The ¹H terms of f¹⁰ with a reversed quadrupole force: a test of Hund's first rule by pair counting

Ten electrons occupy the 14 states of one l = 3 shell, without spin–orbit coupling. They interact with the Slater–Condon parameters F₂ = −5, F₄ = 9 and F₆ = 1 (F₂ = F²/225, F₄ = F⁴/1089, F₆ = F⁶/7361.64, and F⁰ is dropped). Bound E, the lowest of the two ¹H terms, and compare it with the term that Hund's rules pick.

Bounds are rounded outwards (lower ones down, upper ones up). Gaps and percentages come from the printed numbers.

H = Σ V_λ n_λ, where n_λ counts the pairs of orbital angular momentum λ, and the V_λ for λ = 0, 1, … are
¹S: 60 F₂ + 198 F₄ + 1716 F₆ = 3198
³P: 45 F₂ + 33 F₄ − 1287 F₆ = −1215
¹D: 19 F₂ − 99 F₄ + 715 F₆ = −271
³F: −10 F₂ − 33 F₄ − 286 F₆ = −533
¹G: −30 F₂ + 97 F₄ + 78 F₆ = 1101
³H: −25 F₂ − 51 F₄ − 13 F₆ = −347
¹I: 25 F₂ + 9 F₄ + F₆ = −43
Hund's term ⁵I occurs once and contains the determinant with m = 3, …, −3 up and m = 3, 2, 1 down. That has n₀ = 3/7, n₁ = 30/7, n₂ = 15/7, n₃ = 32/3, n₄ = 27/7, n₅ = 379/21 and n₆ = 39/7, so E(⁵I) = −12358.

Minimizing ⟨H⟩ over mean n_λ ≥ 0, under conditions that every state obeys, bounds E from below. Of the 45 pairs, spin 0 makes Y = n₁ + n₃ + n₅ = S(S + 1)/2 + 3·10·8/8 = 30 triplets. L = 5 fixes X = 2 n₁ + 6 n₂ + 12 n₃ + 20 n₄ + 30 n₅ + 42 n₆ at 30 + 10·8·12 = 990. So E ≥ −27795, at n₁ = 135/7, n₅ = 75/7 and n₆ = 15. The squares of the charge and spin multipoles of rank k ≤ 6 can't be negative: G_k = 10 + 2 Σ R_k n_λ ≥ 0 and G′_k = 30 + 2 (Σ_(λ odd) − 3 Σ_(λ even)) R_k n_λ ≥ 0, with the 6j symbol R_k = 7(−1)^λ{3 3 λ; 3 3 k}. The four holes form pairs too. In a channel of w = 2λ + 1 (singlet) or 3(2λ + 1) (triplet) states, reordering the operators counts h_λ = n_λ + w(1 − 2·10/14) ≥ 0 of them, so n₀ ≥ 3/7, n₁ ≥ 27/7, n₂ ≥ 15/7, n₃ ≥ 9, n₄ ≥ 27/7, n₅ ≥ 99/7 and n₆ ≥ 39/7. With v particles unpaired (the seniority), the quasi-spin Casimir gives n₀ = (10 − v)(6 − v)/28. Only v = 4 occurs here, so n₀ = 3/7.

Each step imposes the violated condition that raises the bound most. Only the closest runners-up are named, and bounds come from the unrounded minima.
1. Imposing n₄ ≥ 27/7 gives E ≥ −20752, at n₁ ≈ 16.26, n₄ = 27/7, n₅ ≈ 13.74 and n₆ = 78/7. In its place, G₆ (which was −19) would give −21617, G′₁ (which was −68) would give −22800 and n₃ ≥ 9 would give −24447.
2. G₆ = 10 + (1716 n₀ − 1287 n₁ + 715 n₂ − 286 n₃ + 78 n₄ − 13 n₅ + n₆)/858 is −14.2 there. Imposing G₆ ≥ 0 gives E ≥ −16144, at n₁ ≈ 9.58, n₂ ≈ 5.19, n₄ = 27/7, n₅ ≈ 20.42 and n₆ ≈ 5.95. In its place, n₃ ≥ 9 would give −17404, G′₁ (which was −39) would give −17850 and G₃ (which was −15) would give −17962.
3. Imposing n₃ ≥ 9 gives E ≥ −14651, at n₁ ≈ 6.48, n₂ ≈ 3.10, n₃ = 9, n₄ = 27/7, n₅ ≈ 14.52 and n₆ ≈ 8.04. In its place, n₀ ≥ 3/7 would give −14783.
4. Imposing n₀ ≥ 3/7 gives E ≥ −13291, at n₀ = 3/7, n₁ ≈ 6.69, n₂ ≈ 2.44, n₃ = 9, n₄ = 27/7, n₅ ≈ 14.31 and n₆ ≈ 8.27. In its place, G′₁ (which was −2.0) would give −14502.
5. G′₁ = 30 + (36 n₀ − 11 n₁ + 27 n₂ − 6 n₃ + 6 n₄ + 3 n₅ − 27 n₆)/6 is −3.9 there. Imposing G′₁ ≥ 0 gives E ≥ −12999, at n₀ = 3/7, n₁ = 351/56, n₂ = 155/56, n₃ = 9, n₄ = 27/7, n₅ = 825/56 and n₆ = 445/56.
Now all 19 hold. The linear program's multipliers give a certificate, in which no term after the first is negative in this sector. Using Σ n_λ = 45,
H = −12999 + (3850/3) h₄ + 372 h₃ + 3507 h₀ + 74 G′₁ − 376 (Y − 30) + (149/6) (X − 990) ≥ −12999.

The best ¹H vector in 20 determinants, with n_λ ≈ 0.43, 5.00, 3.46, 9.35, 4.05, 15.64, 7.07, gives E ≤ −11909. Its excess of 1090 over −12999 comes from the certificate's terms (multiplier times value in the unrounded state), led by 74·9.68 for G′₁ (66%), (3850/3)·0.189 for h₄ (22%) and 372·0.353 for h₃ (12%). The linear program (4 ms) leaves a gap of 243% of 449, that vector's distance to ⁵I. For O cubic in the fermion operators, O†O + OO† ≥ 0 has no three-body part. These T1 and T2 conditions (90 ms) raise the bound to −12755 (gap 188%).
So −397 ≤ E − E(⁵I) ≤ 449, with the lower bound from the run with T1 and T2, whose own certificate isn't printed. That leaves their order unproved.

Lower and upper bounds on the lowest term of each of these types, measured from ⁵I:
term | how many | linear program | + T1, T2 | at most
¹S | 2 | −1238 | −1021 | −572
¹D | 4 | −1200 | −916 | −32
¹F | 1 | −1088 | −787 | 1914
¹G | 4 | −890 | −614 | 211
¹H | 2 | −641 | −397 | 449
¹I | 3 | −343 | −127 | 1267
¹K | 1 | 4 | 242 | 2640
¹L | 2 | 402 | 744 | 1699
¹N | 1 | 1345 | 2113 | 2115